Ground-state bootstrap of a soft mode with two components

On the whole of ℝ², with ħ = 1, H = ½(p_x² + p_y²) + V and
  V = −0.5(x² + y²) − 0.25(x² + y²)² − 0.25x²y² + 0.1(x² + y²)³ − 2xy.
Bound the ground energy E₀ on both sides.

Bounds, including derived ones, are rounded outwards (lower ones down, upper ones up). Widths and growth factors come from the printed numbers, and keep two significant digits.

Expanded, V = 0.1x⁶ + 0.3x⁴y² + 0.3x²y⁴ + 0.1y⁶ − 0.25x⁴ − 0.75x²y² − 0.25y⁴ − 0.5x² − 2xy − 0.5y². The ground state is invariant under (x, y) → (−x, −y) and (x, y) → (y, x). The partial derivatives of V are
  V_x = 0.6x⁵ + 1.2x³y² + 0.6xy⁴ − x³ − 1.5xy² − x − 2y
  V_y = 0.6x⁴y + 1.2x²y³ + 0.6y⁵ − 1.5x²y − y³ − 2x − y
Stationarity, ⟨[H, O]⟩ = 0, gives
  O = xp_x: ⟨p_x²⟩ = 0.6⟨x⁶⟩ + 1.2⟨x⁴y²⟩ + 0.6⟨x²y⁴⟩ − ⟨x⁴⟩ − 1.5⟨x²y²⟩ − ⟨x²⟩ − 2⟨xy⟩
So E₀ = ⟨ε⟩, with ε = 0.4x⁶ + 1.2x⁴y² + 1.2x²y⁴ + 0.4y⁶ − 0.75x⁴ − 2.25x²y² − 0.75y⁴ − x² − 4xy − y².

Every state has ⟨O†O⟩ ≥ 0, and the ground state also has ⟨O†[H, O]⟩ ≥ 0, as O cannot lower its energy. For O = ∂_x + W, with a polynomial W, these are ⟨P⟩ ≥ 0 and ⟨N⟩ ≥ 0, where
  P = xV_x + W² − W_x, N = ½V_xx − 2WV_x + 0.5|∇W|², and likewise in the other variables.

From below:
  O = ∂_x − 0.44x − 0.67y + 0.34x³ + 0.28x²y + 0.38xy² − 0.13y³: P₁ = 0.7156x⁶ + 0.1904x⁵y + 1.5368x⁴y² + 0.1244x³y³ + 0.6716x²y⁴ − 0.0988xy⁵ + 0.0169y⁶ − 1.2992x⁴ − 0.702x³y − 2.2096x²y² − 0.3948xy³ + 0.1742y⁴ − 1.8264x² − 1.9704xy + 0.0689y² + 0.44
  O = ∂_y − 0.67x − 0.44y − 0.13x³ + 0.38x²y + 0.28xy² + 0.34y³: P₂ = 0.0169x⁶ − 0.0988x⁵y + 0.6716x⁴y² + 0.1244x³y³ + 1.5368x²y⁴ + 0.1904xy⁵ + 0.7156y⁶ + 0.1742x⁴ − 0.3948x³y − 2.2096x²y² − 0.702xy³ − 1.2992y⁴ + 0.0689x² − 1.9704xy − 1.8264y² + 0.44
  ε − 0.5P₁ − 0.5P₂ = 0.03375x⁶ − 0.0458x⁵y + 0.0958x⁴y² − 0.1244x³y³ + 0.0958x²y⁴ − 0.0458xy⁵ + 0.03375y⁶ − 0.1875x⁴ + 0.5484x³y − 0.0404x²y² + 0.5484xy³ − 0.1875y⁴ − 0.12125x² − 2.0296xy − 0.12125y² − 0.44
This equals −2.19 + Σ vᵀGv, where the positive pivots of G's Gaussian elimination show that it is a sum of squares:
  v = (y², xy, x², 1), G = [0.0765, 0.08605, 0.07214, −0.344325; 0.08605, 0.16584, 0.08605, −0.4939; 0.07214, 0.08605, 0.0765, −0.344325; −0.344325, −0.4939, −0.344325, 1.75], pivots ≈ 0.077, 0.069, 0.0081, 0.018
  v = (y³, xy², x²y, x³, y, x), G = [0.03375, −0.0229, 0.02426, −0.02985, −0.132, 0.1241; −0.0229, 0.04728, −0.03235, 0.02426, 0.06405, −0.08763; 0.02426, −0.03235, 0.04728, −0.0229, −0.08763, 0.06405; −0.02985, 0.02426, −0.0229, 0.03375, 0.1241, −0.132; −0.132, 0.06405, −0.08763, 0.1241, 0.5674, −0.5209; 0.1241, −0.08763, 0.06405, −0.132, −0.5209, 0.5674], pivots ≈ 0.034, 0.032, 0.022, 0.0068, 0.012, 9.7×10⁻⁴
Hence E₀ ≥ −2.19.

From above:
  O = ∂_x + 1.7x − 0.3y + 0.1x²y − 0.1y³: N₃ = −0.12x⁷y − 0.12x⁵y³ + 0.12x³y⁵ + 0.12xy⁷ − 2.04x⁶ + 0.56x⁵y − 4.08x⁴y² + 0.82x³y³ − 2.04x²y⁴ + 0.06xy⁵ + 4.905x⁴ − 0.4x³y + 7.29x²y² − 1.1xy³ − 0.055y⁴ + 1.87x² + 6.54xy − 1.86y² + 0.99
  O = ∂_y − 0.3x + 1.7y − 0.1x³ + 0.1xy²: N₄ = 0.12x⁷y + 0.12x⁵y³ − 0.12x³y⁵ − 0.12xy⁷ + 0.06x⁵y − 2.04x⁴y² + 0.82x³y³ − 4.08x²y⁴ + 0.56xy⁵ − 2.04y⁶ − 0.055x⁴ − 1.1x³y + 7.29x²y² − 0.4xy³ + 4.905y⁴ − 1.86x² + 6.54xy + 1.87y² + 0.99
  −ε − 0.3N₃ − 0.3N₄ = 0.212x⁶ − 0.186x⁵y + 0.636x⁴y² − 0.492x³y³ + 0.636x²y⁴ − 0.186xy⁵ + 0.212y⁶ − 0.705x⁴ + 0.45x³y − 2.124x²y² + 0.45xy³ − 0.705y⁴ + 0.997x² + 0.076xy + 0.997y² − 0.594
This equals −0.7 + Σ vᵀGv:
  v = (x², 1), G = [0.017, −0.0215; −0.0215, 0.106], pivots ≈ 0.017, 0.079
  v = (y³, xy², x²y, x³, y, x), G = [0.212, −0.093, 0.097, 0.0067, −0.3525, −0.003; −0.093, 0.442, −0.2527, 0.105, 0.228, −0.546; 0.097, −0.2527, 0.426, −0.093, −0.516, 0.232; 0.0067, 0.105, −0.093, 0.212, −0.007, −0.361; −0.3525, 0.228, −0.516, −0.007, 0.997, 0.038; −0.003, −0.546, 0.232, −0.361, 0.038, 1.04], pivots ≈ 0.21, 0.40, 0.27, 0.18, 0.0076, 9.6×10⁻⁴
Hence E₀ ≤ 0.7.

Give weight 1 to x and y and weight 3 to each momentum. Both conditions, for all O up to a total weight, and stationarity, for products of two such O, form a semidefinite program in the moments. Its least and greatest ⟨H⟩ bound E₀, and its duals are checked exactly. The width between the bounds is relative to the zero-point energy, E₀ − min V ≈ 3.16.

constraints | free moments | lower | upper | width | seconds
⟨V⟩ with position moments only | 9 | −4.7907 | none | — | 0.02
weight 3, without ⟨O†[H, O]⟩ ≥ 0 | 9 | −2.12 | none | — | 0.03
weight 3 (12 operators) | 12 | −2.12 | 0.32 | 0.77 | 0.06
weight 4 (21 operators) | 21 | −1.75 | −0.55 | 0.38 | 0.09
weight 5 (33 operators) | 31 | −1.670 | −1.28 | 0.12 | 0.2
weight 6 (51 operators) | 42 | −1.63387 | −1.570 | 0.020 | 0.4
weight 7 (75 operators) | 57 | −1.6337475 | −1.621 | 0.0040 | 0.9
weight 8 (105 operators) | 75 | −1.63374507 | −1.6272 | 0.0021 | 2
weight 9 (145 operators) | 93 | −1.63374502 | −1.63374498 | 1.3×10⁻⁸ | 8

Trial states give E₀ ≤ −1.52 (Hartree product) and E₀ ≤ −1.63374501 (60 oscillator states a variable). The bootstrap's upper bound passes the first at weight 6.

With constraints left out at weight 7, each bound's distance from the opposite end of the best interval, [−1.63374502, −1.63374501], grows by the factor in brackets:

restriction | lower | upper
no product of two momenta | −1.63415 (×160) | −1.550 (×6.6)
no O above weight 3 mixes variables | −1.694 (×24000) | −1.00 (×50)
⟨O†O⟩ only without momenta | −1.63461 (×350) | −1.569 (×5.1)
⟨O†[H, O]⟩ ≥ 0 only to weight 6, stationarity kept | −1.633760 (×6.0) | −1.618 (×1.2)
⟨O†O⟩ only to weight 6 | −1.633770 (×10) | −1.612 (×1.7)

The same constraints bound other means. The further columns are uncertified.

mean of | certified at weight 7 | a loose optimum at weight 3, without ⟨O†[H, O]⟩ ≥ 0 | Hartree product state
x² | [1.406, 1.424] | 1.57 | 1.38
xy | [1.172, 1.192] | 1.36 | 1.19
x⁴ | [2.908, 2.953] | 3.10 | 2.74
p_x² | [1.354, 1.405] | 1.29 | 1.43

The covariance of x and y is in [1.172, 1.192], so they are correlated. O = x + y − 0.05x³ − 0.14x²y − 0.14xy² − 0.05y³ has zero mean, ⟨O[H, O]⟩ ≤ 0.1959 and ⟨O²⟩ ≥ 2.5688, so E₁ − E₀ ≤ 0.077 (diagonalization gives 0.029). The variance of x is at least 1.406, so the dipole sum rule makes its polarizability at least 4 × 1.406² ≥ 7.907.